Casimir inequalities for a spin-(1, 3/2, ½) Heisenberg strip with three sites and three squares per cell

Each cell n ∈ ℤ has spins aₙ, bₙ and cₙ of lengths 1, 3/2 and ½ (ħ = 1), and

H = Σₙ [aₙ·bₙ + aₙ·cₙ + cₙ·aₙ₊₁ + aₙ·bₙ₊₁ + bₙ·aₙ₊₁].

Bound the ground-state energy per cell, e, in exact rationals by adding angular momenta.

Bounds and percentage ranges are rounded outwards (lower ends down, upper ends up), but a fraction's decimal after ≈ is rounded to the nearest. The gap and percentages come from the printed bounds.

Averaged over n, let x = ⟨aₙ·bₙ⟩, y = ⟨aₙ·cₙ + cₙ·aₙ₊₁⟩/2 and z = ⟨aₙ·bₙ₊₁ + bₙ·aₙ₊₁⟩/2, so that e = x + 2y + 2z. A block here is two groups of spins, with one coupling inside each and one between them. The pairs in a group of total length A add up to [A(A + 1) − Σs(s + 1)]/2, and groups of lengths A ≥ B have a scalar product in [−B(A + 1), AB]. A block's lowest level, averaged over its images under the lattice's symmetries, is a linear inequality on the means, and a linear program combines these.

Single bonds give x ≥ −5/2, y ≥ −1 and z ≥ −5/2, so e ≥ −5/2 − 2 − 5 = −19/2 = −9.5.

Blocks of three spins:
- a₂·(b₁ + b₂) ≥ −1×(3 + 1), so x + z ≥ −4 (the last optimum had −5).
- c₁·(a₁ + a₂) ≥ −½×(2 + 1), so y ≥ −3/4 (was −1).
- a₂·(b₁ + b₃) ≥ −1×(3 + 1), so z ≥ −2 (was −5/2).
Then e = (x + z) + 2y + z ≥ −4 − 3/2 − 2 = −15/2 = −7.5. An optimal point is x = −2, y = −3/4, z = −2.

Blocks of four spins:
- a₂·(b₁ + b₂ + b₃) ≥ −1×(9/2 + 1), so x + 2z ≥ −11/2 (was −6).
Then e = (x + 2z) + 2y ≥ −11/2 − 3/2 = −7. An optimal point is x = −2, y = −3/4, z = −7/4.

Blocks of five spins:
- a₂·(b₁ + c₁ + b₂ + b₃) ≥ −1×(5 + 1), so x + y + 2z ≥ −6 (was −25/4).
Then e = (x + y + 2z) + y ≥ −6 − 3/4 = −27/4 = −6.75. An optimal point is x = −7/4, y = −3/4, z = −7/4.

Blocks of six spins:
- a₂·(b₁ + c₁ + b₂ + c₂ + b₃) ≥ −1×(11/2 + 1), so x + 2y + 2z ≥ −13/2 (was −27/4).
Then e = (x + 2y + 2z) ≥ −13/2 = −6.5. An optimal point is x = −5/2, y = −1/2, z = −3/2.

All two-group blocks of up to six among nine consecutive spins (ordered a₁, b₁, c₁, a₂, …), with 16 unknowns, stay at −13/2.

From above, take products of blocks in which two groups at full length are coupled to their least total spin. The projection theorem gives the moments, and a bond between blocks has their product. Periods of 1, 2 and 3 cells were searched.
- Single spins, repeated every cell: point a₁ up and b₁, c₁ down. Then x = −3/2, y = −1/2 and z = −3/2, so e ≤ −11/2 = −5.5.
- Pairs: nothing lower was found.
- Up to five spins, repeated every three cells: couple b₂ + b₃ + c₃ + b₄ (spin 5) with a₃ to total spin 4, pointing down, so that, for example, ⟨a₃·c₃⟩ = −3/5, ⟨b₂·a₃⟩ = −9/5, ⟨cᶻ₃⟩ = −12/25, ⟨bᶻ₂⟩ = −36/25 and ⟨aᶻ₃⟩ = 4/5; point a₁, a₂ up and c₁, c₂ down. Then x = (−2×36/25 − 9/5)/3 = −39/25, y = (−3×1/2 − 2/5 − 12/25 − 3/5)/6 = −149/300 and z = (−4×36/25 − 2×9/5)/6 = −39/25, so e ≤ −851/150 ≈ −5.6733.

Numerically, locally translation-invariant density matrices on 8 spins certify e ≥ −6.479 (3 s for the best cluster tried), and a matrix-product state of bond dimension 32 certifies e ≤ −6.369 (1 s). The gap between the rational bounds −13/2 and −851/150 is 0.827, about 13% of |e| ≈ 6.369. By the numerical bounds, the rational lower bound's own error is 2 to 16% of that gap.

The matrix-product state has x = −1.757, y = −0.596 and z = −1.710 (uncertified).

With coupling J on the z bonds, e = x + 2y + 2Jz. Other blocks then matter too:
- a₂·(c₁ + b₂ + c₂) ≥ −1×(5/2 + 1), so x + 2y ≥ −7/2.

J | optimal x, y, z | e ≥
0 to 1 | −5/2, −1/2, −3/2 | −7/2 − 3J
1 to 4 | −3/2, −1/2, −2 | −5/2 − 4J